Raising a 2-RDM bound without knowing the answer: 6 electrons in 6 orbitals of dioxirane with its C–H5 bond stretched to 1.20 Å

Dioxirane (CH₂O₂, SMILES C1OO1, with its heavy atoms numbered from the left), with its C–H5 bond stretched from 1.09 to 1.20 Å. Bond lengths in Å: O2–O3 1.40; C–O3 1.36. We keep 6 electrons in 6 localized RHF/6-31G* orbitals, and freeze the other 18. Filled in the mean field: 1 = σ(O2–O3), 2 = σ(C–O3), 3 = σ(C–H5). Empty: 4 = σ*(O2–O3), 5 = σ*(C–H5), 6 = σ*(C–O3).

H = Σ h_pq E_pq + ½ Σ (pq|rs)(E_pq E_rs − δ_qr E_ps), where E_pq = a_p†a_q + b_p†b_q, and a and b annihilate up and down electrons. Our bounds are for this finite model, defined by these rounded integrals, with h_pq = h_qp, (pq|rs) = (qp|rs) = (rs|pq) and all others zero. Repulsion integrals under 12 were replaced by their mean field. All energies are in millihartree.
h11 = −3405, h22 = −3541, h33 = −2709, h44 = −2463, h55 = −1970, h66 = −2477, h12 = −387, h13 = −6, h14 = 249, h16 = 57, h23 = −89, h24 = 81, h25 = −16, h26 = 116, h35 = −310, h36 = −119, h46 = −21, h56 = −46
(11|11) = 762, (11|22) = 548, (11|33) = 293, (11|44) = 700, (11|55) = 304, (11|66) = 493, (22|22) = 808, (22|33) = 375, (22|44) = 534, (22|55) = 383, (22|66) = 675, (33|33) = 675, (33|44) = 277, (33|55) = 620, (33|66) = 430, (44|44) = 702, (44|55) = 287, (44|66) = 478, (55|55) = 619, (55|66) = 435, (66|66) = 647
(12|12) = 34, (14|14) = 214, (16|16) = 19, (24|24) = 27, (26|26) = 171, (35|35) = 160, (36|36) = 27, (46|46) = 19, (56|56) = 25
(11|12) = 29, (11|13) = −15, (11|16) = −43, (11|24) = −32, (11|25) = −13, (11|26) = −85, (11|35) = 58, (11|36) = 20, (22|12) = 47, (22|14) = −137, (22|23) = 13, (22|24) = −16, (22|26) = −97, (22|35) = 90, (22|36) = 40, (22|46) = 20, (22|56) = 20, (33|12) = 24, (33|13) = 12, (33|25) = 21, (33|26) = 83, (33|35) = 15, (44|13) = −13, (44|16) = −39, (44|24) = −21, (44|25) = −13, (44|26) = −106, (44|35) = 50, (44|36) = 18, (55|12) = 27, (55|16) = 12, (55|25) = 17, (55|26) = 82, (66|12) = 44, (66|14) = −95, (66|24) = −17, (66|26) = −18, (66|35) = 113, (66|36) = 23, (66|46) = 16
(12|24) = −25, (12|26) = 14, (12|35) = 13, (12|46) = 17, (14|24) = −16, (14|26) = 83, (14|46) = −30, (16|24) = 15, (16|26) = 20, (16|46) = −12, (23|36) = 14, (23|56) = 12, (24|46) = −15, (25|26) = 12, (25|56) = 14, (26|35) = 36, (26|46) = −12, (36|56) = 22

We want a good lower bound on the energy E of the lowest singlet, and will compare with a trial state only at the end. The variational 2-RDM (two-electron reduced density matrix) lower bound, or bootstrap, is a semidefinite program. Its unknowns are the one- and two-body moments (expectation values), and it minimizes ⟨H⟩ under conditions that the true state meets. The moments that it finds, the minimizer, need not be those of any state. They can be taken real, and averaged over spin rotations. We start with the sum rules ⟨N⟩ = 6, ⟨E_pq N⟩ = 6⟨E_pq⟩ and ⟨S²⟩ = 0, and with ⟨O†O⟩ ≥ 0 for every O that removes two electrons (the P condition), adds two (Q) or moves one (G). At each step we try further conditions, going on to larger ones, up to a limit, if none gains much. We shortlist them by their results, and from that list keep the cheapest that gains at least nine tenths as much as the best.

For orbital 1, say, α1 = a1†a1, β1 = b1†b1, α1′ = 1 − α1, n1 = E11, m1 = 2 − n1, S1 is its spin, and s1 projects on single occupation. Numbers are computed in floating point unless they are called proved. Proved bounds are rounded outwards. Unproved energies and gains can be off by 1 in their last digit, as we round them so that they add up. Working uses the printed numbers, an expectation value given without working uses the unrounded moments, and a 0 may be a small number rounded.

Step 1. P, Q and G give −12345.171. We show a few of the moments, rounded, in units of 10⁻⁴.
moment | meaning | minimizer
n4 | electrons in σ*(O2–O3) | 453
m1 | holes in σ(O2–O3) | 414
m2 | holes in σ(C–O3) | 262
m1n4 | holes in σ(O2–O3) times electrons in σ*(O2–O3) | 788
m3n5 | holes in σ(C–H5) times electrons in σ*(C–H5) | 475
m2n6 | holes in σ(C–O3) times electrons in σ*(C–O3) | 401
S1·S2 | spin correlation of σ(O2–O3) and σ(C–O3) | −44
S2·S6 | spin correlation of σ(C–O3) and σ*(C–O3) | −30
S4·S6 | spin correlation of σ*(O2–O3) and σ*(C–O3) | −28
E41² | a pair from σ(O2–O3) to σ*(O2–O3) | −2594
E53² | a pair from σ(C–H5) to σ*(C–H5) | −2096
E62² | a pair from σ(C–O3) to σ*(C–O3) | −1734

Erdahl's T1 condition is ⟨O†O + OO†⟩ ≥ 0 for any sum O of products of three annihilators. The three-body terms cancel. T2 is like T1, but for products of a creator followed by two annihilators. The negative eigenvalues of the whole T1 matrix, over spin orbitals, add up to −1006 in those units, with most weight on products of the orbitals 356 (9%), 126 (8%), 124 (8%) and 236 (8%). Those of T2 add up to −4546, led by 2†35 (3%), 4†26 (3%), 6†14 (3%) and 5†26 (3%).

To find the numbered tests, we scan thousands of simple inequalities at the minimizer, and pick a few that it breaks, favouring short ones with a large estimated gain.

(1) This tests the amplitude for moving two electrons from σ(O2–O3) and σ*(O2–O3) to σ(C–O3) and σ*(C–O3) with the T1 operators u = a1b2a4, v = b1a2a4 and w = a2b2a6, writing (u,v) for ⟨u†v + vu†⟩.
(u,u) = ⟨α1β2α4 + α1′β2′α4′⟩ = ⟨α4 + α1′β2′ − α1′α4 − β2′α4⟩ = 226 + 49 − 205 − 60 = 10
(v,v) = ⟨β1α2α4 + β1′α2′α4′⟩ = ⟨α4 + β1′α2′ − β1′α4 − α2′α4⟩ = 226 + 49 − 189 − 48 = 38
(w,w) = ⟨α2β2α6 + α2′β2′α6′⟩ = ⟨α6 + α2′β2′ − α2′α6 − β2′α6⟩ = 115 + 91 − 110 − 90 = 6
(u,v) = ⟨−a1†b2†b1a2⟩ = −29
(u,w) = ⟨a2†a6†a4a1⟩ = −6
(v,w) = ⟨−a6†b2†b1a4⟩ = 21
For O = u + v − w, (O,O) = 10 + 38 + 6 + 2(−29) − 2(−6) − 2(21) = −34, which is impossible.

(2) X = α2′ + α5 + β5 − α3′ − β3′ takes integer values, so X(X − 1) ≥ 0.
⟨½X(X − 1)⟩ = ⟨α3′ + β3′ − α2′α3′ − α2′β3′ + α2′α5 + α2′β5 + α3′β3′ − α3′α5 − β3′α5 − α3′β5 − β3′β5 + α5β5⟩ = 124 + 124 − 35 − 35 + 27 + 25 + 121 − 121 − 117 − 117 − 121 + 113 = −12, which is impossible.

Braces limit O to some orbitals. Three sets in braces give the orbitals for each of O's three factors. Doublet or quartet limits O to that spin. We can ask that a few orbitals have a positive reduced density matrix, with only the electron numbers and spins that the other orbitals can complete. Its higher moments are new unknowns, shared with any other condition on those orbitals.
A condition's cost is its number of Lagrange multipliers: one for an equation or inequality, and r(r + 1)/2 for each spin block with r rows, which makes 2034 for P, Q and G. Its least eigenvalue is that of its matrix at the current minimizer, in the moments' units, with a row for each distinct product of operators. Its gain is the rise in the bound when we add it and solve again. A density matrix has a row for each allowed state. Higher moments are chosen to make the least eigenvalue as large as possible, even where kept conditions share them.
To search for good orbitals for a type of condition, we estimate the gains of many choices, solve with up to three of the most promising, and list the best. Other candidates may just take the orbitals of a numbered test. In all we solve with 11 conditions, and list 6.
condition | cost | least eigenvalue | gain
(1) with any coefficients | 6 | −12 | 0.265
density matrix of {2,4} | 15 | −4.6 | 0.035
T1 on {2}{1,2}{4,6} | 24 | −18 | 0.319
T1 on {3,5,6} | 37 | −11 | 0.543
quartet T2 on {2,3,5} | 45 | −16 | 0.451
(2) for every choice of orbitals | 60 | – | 0.110
We keep T1 on {3,5,6}, and the bound rises to −12344.628.

Step 2. From here on we mostly pick moments that have changed a lot, or that a test below depends on.
moment | meaning | last minimizer | minimizer
m1 | holes in σ(O2–O3) | 414 | 413
n6 | electrons in σ*(C–O3) | 229 | 223
m2m3 | holes in σ(C–O3) times holes in σ(C–H5) | 139 | 114
m3n6 | holes in σ(C–H5) times electrons in σ*(C–O3) | 154 | 126
E32 | an electron from σ(C–O3) to σ(C–H5) | 16 | 24

The negative eigenvalues of T1 add up to −989, led by 126 (11%), 345 (9%), 134 (7%) and 256 (7%). Those of T2 add up to −4379, led by 4†26 (4%), 6†14 (3%), 4†14 (3%) and 5†26 (3%).

(3) W = 8 S1·S2 + 5 S1·S4 vanishes unless σ(O2–O3) has an unpaired electron. If only orbital 2 has one too, W ≥ −6, and if only 4 has, W ≥ −15/4. If both have, W is 13/4 in the quartet and −27/4 or ¼ in the doublets. So W ≥ −(27/4) s1.
⟨(27/4) s1 + 8 S1·S2 + 5 S1·S4⟩ = (27/4)(61) + 8(−41) + 5(−24) ≈ −36, which is impossible.

(4) This tests the amplitude for moving two electrons from σ(O2–O3) and σ*(O2–O3) to σ(C–O3) and σ*(C–O3) with the T1 operators u = a1a2b4, v = a2b2a6 and w = a1a4b4.
(u,u) = ⟨α1α2β4 + α1′α2′β4′⟩ = ⟨β4 + α1′α2′ − α1′β4 − α2′β4⟩ = 226 + 22 − 188 − 55 = 5
(v,v) = ⟨α2β2α6 + α2′β2′α6′⟩ = ⟨α6 + α2′β2′ − α2′α6 − β2′α6⟩ = 112 + 91 − 108 − 87 = 8
(w,w) = ⟨α1α4β4 + α1′α4′β4′⟩ = ⟨α1′ − α1′α4 − α1′β4 + α4β4⟩ = 207 − 204 − 188 + 202 = 17
(u,v) = ⟨a6†b2†b4a1⟩ = −16
(u,w) = ⟨−a4†a2α1′ + a4†a2β4⟩ = −(−2) + 6 = 8
(v,w) = 0
For O = 3u + 2v − w, (O,O) = 9(5) + 4(8) + 17 + 12(−16) − 6(8) − 4(0) = −146, which is impossible.

T2′ extends T2 by letting each of its two squares add its own single annihilators, on any of the same orbitals, to O.
We solve with 16 conditions, and list 9.
condition | cost | least eigenvalue | gain
(3) alone | 1 | – | 0.015
(4) alone | 1 | – | 0.172
quartet T2 on {2,3,5} | 45 | −7.0 | 0.140
T1 on {1,2}{2,4}{4,6} | 88 | −16 | 0.513
density matrix of {1,2,6} | 105 | −1.2 | 0.299
(3) for every choice of orbitals | 120 | – | 0.015
T1 on {1,2,4,6} | 220 | −24 | 1.044
quartet T2 on {2,3,4,6}†{1,4,6}{2,4,6} | 300 | −21 | 0.925
T2′ on {1,2}†{4,6}{1,4,6} | 321 | −18 | 0.495
We keep T1 on {1,2,4,6}, and the bound rises to −12343.584.

Step 3. The unit is now 10⁻⁵.
moment | meaning | last minimizer | minimizer
m1n6 | holes in σ(O2–O3) times electrons in σ*(C–O3) | 1634 | 822
n4n6 | electrons in σ*(O2–O3) times electrons in σ*(C–O3) | 1742 | 887
E21 | an electron from σ(O2–O3) to σ(C–O3) | 1304 | 1332
E13E65 | electrons from σ(C–H5) to σ(O2–O3) and from σ*(C–H5) to σ*(C–O3) | 11 | 247
E52E62 | electrons from σ(C–O3) to σ*(C–H5) and from σ(C–O3) to σ*(C–O3) | −2069 | −2720

The negative eigenvalues of T1 add up to −7481, led by 235 (8%), 134 (8%), 256 (7%) and 146 (7%). Those of T2 add up to −32475, led by 2†35 (3%), 5†35 (3%), 3†26 (3%) and 6†35 (3%).

(5) This tests the amplitude for moving two electrons from σ(C–H5) and σ*(C–H5) to σ(O2–O3) and σ*(C–O3) with the T1 operators u = a1a4a6 and v = a3a4a5.
(u,u) = ⟨α1α4α6 + α1′α4′α6′⟩ = ⟨α1′ − α1′α4 − α1′α6 + α4α6⟩ = 2026 − 1988 − 170 + 150 = 18
(v,v) = ⟨α3α4α5 + α3′α4′α5′⟩ = ⟨α3′ − α3′α4 − α3′α5 + α4α5⟩ = 1216 − 430 − 1183 + 398 = 1
(u,v) = ⟨a1†a6†a5a3⟩ = 73
For O = u − v, (O,O) = 18 + 1 − 2(73) = −127, which is impossible.

The stability condition is ⟨[O†, [H, O]]⟩ ≥ 0 for every combination O of the E_pq, which keeps N and S and so can't lower the energy.
We solve with 23 conditions, and list 11.
condition | cost | least eigenvalue | gain
(5) with any coefficients | 3 | −64 | 0.017
T1 on {2,3,5} | 37 | −55 | 0.050
density matrix of {2,3,5} | 105 | −16 | 0.349
T2′ on {1,2,5,6}†{3}{5} | 181 | −73 | 0.043
quartet T2 on {2,3,4,6}†{1,4,6}{2,4,6} | 300 | −165 | 0.104
T2′ on {2,3,5} | 606 | −183 | 0.213
quartet T2 on {1,2,3,4,5,6}†{2,5,6}{3,5,6} | 666 | −192 | 0.477
stability condition | 666 | – | 0.000
T1 on {1,2,3,5,6} | 875 | −234 | 0.633
T2 on {2,3,5}†{2,3,5}{3,5,6} | 1074 | −164 | 0.337
quartet T2 on {2,3,4,5,6}†{1,3,5,6}{2,3,5,6} | 1275 | −242 | 0.659
The last addition has cut the gain of quartet T2 on {2,3,4,6}†{1,4,6}{2,4,6} from 0.925 to 0.104. We keep T1 on {1,2,3,5,6}, and the bound rises to −12342.951.

Step 4. The unit is now 10⁻⁴.
moment | meaning | last minimizer | minimizer
m1m3 | holes in σ(O2–O3) times holes in σ(C–H5) | 166 | 82
m1n5 | holes in σ(O2–O3) times electrons in σ*(C–H5) | 165 | 81
m3n4 | holes in σ(C–H5) times electrons in σ*(O2–O3) | 171 | 86
E41E42 | electrons from σ(O2–O3) to σ*(O2–O3) and from σ(C–O3) to σ*(O2–O3) | 672 | 693
E61E42 | electrons from σ(O2–O3) to σ*(C–O3) and from σ(C–O3) to σ*(O2–O3) | 83 | 87

The negative eigenvalues of T1 add up to −265, led by 134 (10%), 256 (9%), 124 (9%) and 146 (8%). Those of T2 add up to −1082, led by 6†14 (4%), 4†14 (4%), 5†35 (4%) and 4†35 (3%).

Three-positivity is ⟨O†O⟩ ≥ 0 for every O with terms of degree one and three, with the three-body moments as new unknowns.
We solve with 19 conditions, and list 10.
condition | cost | least eigenvalue | gain
stability condition | 666 | – | 0.000
density matrix of {1,2,4,6} | 860 | −0.12 | 0.504
T2′ on {1,2,5,6}†{4,6}{4,5,6} | 981 | −4.6 | 0.191
three-positivity on {1,2,4} | 1094 | −1.9 | 0.081
quartet T2 on {2,3,4,5,6}†{1,3,5,6}{2,3,5,6} | 1275 | −6.9 | 0.092
quartet T2 on {1,2,4,6}†{1,2,3,5,6}{2,3,4,5,6} | 1830 | −10 | 0.242
all of T1 | 2695 | −16 | 0.309
quartet T2 on {1,2,3,4,5}†{1,3,4,5,6}{2,3,4,5,6} | 2850 | −13 | 0.253
T2 on {1,2,3,4,6}†{1,4}{1,2,4,5,6} | 3870 | −11 | 0.293
T2′ on {2,3,4,5,6}†{4,6}{1,2,3,5} | 5098 | −11 | 0.230
We keep the density matrix of {1,2,4,6}, and the bound rises to −12342.447.

Step 5.
moment | meaning | last minimizer | minimizer
m3n4 | holes in σ(C–H5) times electrons in σ*(O2–O3) | 86 | 67
n4n5 | electrons in σ*(O2–O3) times electrons in σ*(C–H5) | 79 | 64
n4n6 | electrons in σ*(O2–O3) times electrons in σ*(C–O3) | 78 | 59
E61² | a pair from σ(O2–O3) to σ*(C–O3) | −82 | −135
E12E64 | electrons from σ(C–O3) to σ(O2–O3) and from σ*(O2–O3) to σ*(C–O3) | −244 | −231

The negative eigenvalues of T1 add up to −193, led by 134 (10%), 256 (10%), 356 (9%) and 124 (9%). Those of T2 add up to −770, led by 4†35 (4%), 5†35 (4%), 2†35 (4%) and 5†14 (4%).

We solve with 8 conditions, and list 6.
condition | cost | least eigenvalue | gain
stability condition | 666 | – | 0.000
density matrix of {2,3,5,6} | 860 | −0.24 | 0.111
all of T1 | 2695 | −12 | 0.107
quartet T2 | 4095 | −11 | 0.111
three-positivity on {2,3,5,6} | 5732 | −9.4 | 0.094
all of T2 | 27531 | −21 | 0.495
We keep all of T2, and the bound rises to −12341.952.

We stop here, as the conditions have grown too costly.

How much is still missing? The bound has risen by 3.219, while the sum of T2's negative eigenvalues, in units of 10⁻⁴, has gone from −4546 to 0. But that sum can't see what T2 itself misses, so a small one doesn't mean a small gap. To know, we need an upper bound.
A configuration lists the number of electrons in each orbital. The upper bound comes from a trial state, here the lowest singlet eigenvector, at −12341.918. Its main configurations, with their weights rounded down, are 222000 95.7%, 022200 1.5%, 220020 1.0%, 202002 0.67%, 112101 0.39%, 112200 0.25%. So the gap was 3.253 and is now 0.034, with 99% of it closed.

These five additions cost 29523. Leaving out each addition in turn would lose 0.000, 0.000, 0.000, 0.019 and 0.495. So T1 on {1,2,3,5,6}, for one, could now be dropped. For comparison, P, Q and G would leave 0.724 with all of T1 at a cost of 2695, or 0.053 with all of T2′ at a cost of 30201.

For the conditions that we kept, the Lagrange multipliers write H as a constant plus terms with nonnegative expectation values (a sum-of-squares certificate, too long to print). Rounding them and the trial state, checking in exact arithmetic and rounding the result outwards proves −12341.953 ≤ E ≤ −12341.918.
Evaluating the certificate in the trial state shows where the remaining gap is, rounded so as to add up: 0.004 in G, 0.008 in the density matrix of {1,2,4,6} and 0.022 in all of T2. The other conditions have under 0.001 each.